Consistent marginals for a spin-½ Heisenberg strip with five sites, one triangle and one square per cell

Each cell n ∈ ℤ has spins aₙ, bₙ, cₙ, dₙ and fₙ of length ½ (ħ = 1), and

H = Σₙ [aₙ·bₙ + aₙ·cₙ + bₙ·cₙ + bₙ·fₙ + cₙ·dₙ + cₙ·aₙ₊₁ + dₙ·fₙ + fₙ·bₙ₊₁].

Bound the ground-state energy per cell, e, by requiring a cluster's density matrix to look translation invariant.

Gaps and percentages come from the printed, rounded numbers.

On the consecutive sites f₁, a₂, b₂, c₂, d₂, f₂, a₃, b₃ (written f₁…b₃), sharing each term equally among its copies gives

K = (1/2) (a₂·b₂ + a₃·b₃ + f₁·b₂ + f₂·b₃) + a₂·c₂ + b₂·c₂ + b₂·f₂ + c₂·d₂ + c₂·a₃ + d₂·f₂,

whose translates add up to H. The lowest sectors of K begin at −2.7771 for total spin 0 (14 multiplets), −2.594 for 1 (28) and −2.256 for 2 (20). So e ≥ −2.778 (bounds are verified and rounded outwards). Averaged over translations, the true state has the same reduced density matrix (marginal) on f₁a₂b₂ and f₂a₃b₃, and minimizing ⟨K⟩ under that condition raises the bound to −2.573. To see what matters, each row below requires one more operator to have the same mean on all its copies in the cluster. Each was picked for its gain and simplicity, from up to 13 tried at that step.

operator | copies' means in the previous optimal density matrix | e ≥ | part of the full gain so far
aₙ·bₙ | 0.16, −0.64 | −2.625 | 75%
fₙ·bₙ₊₁ | −0.47, −0.17 | −2.575 | 99%

The multipliers of these conditions add terms that cancel between translates. Rounded, they give the certificate

K′ = 0.75 a₂·b₂ + 0.25 a₃·b₃ + a₂·c₂ + b₂·c₂ + b₂·f₂ + c₂·d₂ + c₂·a₃ + d₂·f₂ + 0.25 f₁·b₂ + 0.75 f₂·b₃.

The lowest sectors of K′ begin at −2.581 for total spin 0, −2.544 for 1 and −2.360 for 2. So e ≥ −2.581. The last row's −2.575 uses the multipliers before rounding, and the full −2.573 uses all the conditions, in separate certificates.

Matrix-product states of bond dimension χ give e ≤ −2.025 (χ = 2), −2.365 (χ = 4), −2.395 (χ = 8), −2.398 (χ = 16) and −2.410 (χ = 32). The best product state found has −1.529, so the correlation energy is about 0.881. The table's three lower bounds impose no condition, equal means for the terms of H, and equal marginals. The gap from the third to −2.410 is given relative to the correlation energy.

best cluster tried of each length | states | no condition | terms of H | marginals | gap | time
a₁…b₂ | 128 | −2.635 | −2.592 | −2.592 | 21% | 0.1 s
f₁…b₃ | 256 | −2.778 | −2.575 | −2.573 | 19% | 0.07 s
d₁…b₃ | 512 | −2.828 | −2.566 | −2.529 | 14% | 0.1 s
d₁…c₃ | 1024 | −2.820 | −2.560 | −2.502 | 10% | 0.2 s
b₁…b₃ | 2048 | −2.865 | −2.496 | −2.472 | 7.0% | 1 s
a₁…b₃ | 4096 | −2.563 | −2.477 | −2.457 | 5.3% | 6 s

Hence −2.457 ≤ e ≤ −2.410. The lower bound comes from the marginals on a₁…b₃, by a separate certificate that is not printed. On a₁…b₃, operators outside H close 30% of the gap left at −2.477.

uncertified mean | optimum on 8 spins | on 12 | trial state
aₙ·bₙ | −0.257 | −0.106 | −0.082
aₙ·cₙ | −0.226 | −0.232 | −0.209
bₙ·cₙ | −0.160 | −0.219 | −0.255
bₙ·fₙ | −0.446 | −0.416 | −0.408
cₙ·dₙ | −0.310 | −0.373 | −0.380
cₙ·aₙ₊₁ | −0.469 | −0.401 | −0.382
dₙ·fₙ | −0.401 | −0.406 | −0.429
fₙ·bₙ₊₁ | −0.304 | −0.303 | −0.266

The optimum has entropy 0.27 bits on f₁…b₃ but 2.38 on f₁a₂b₂, a drop that no translation-invariant state can have. On a₁…b₃ the drop is 1.1 bits.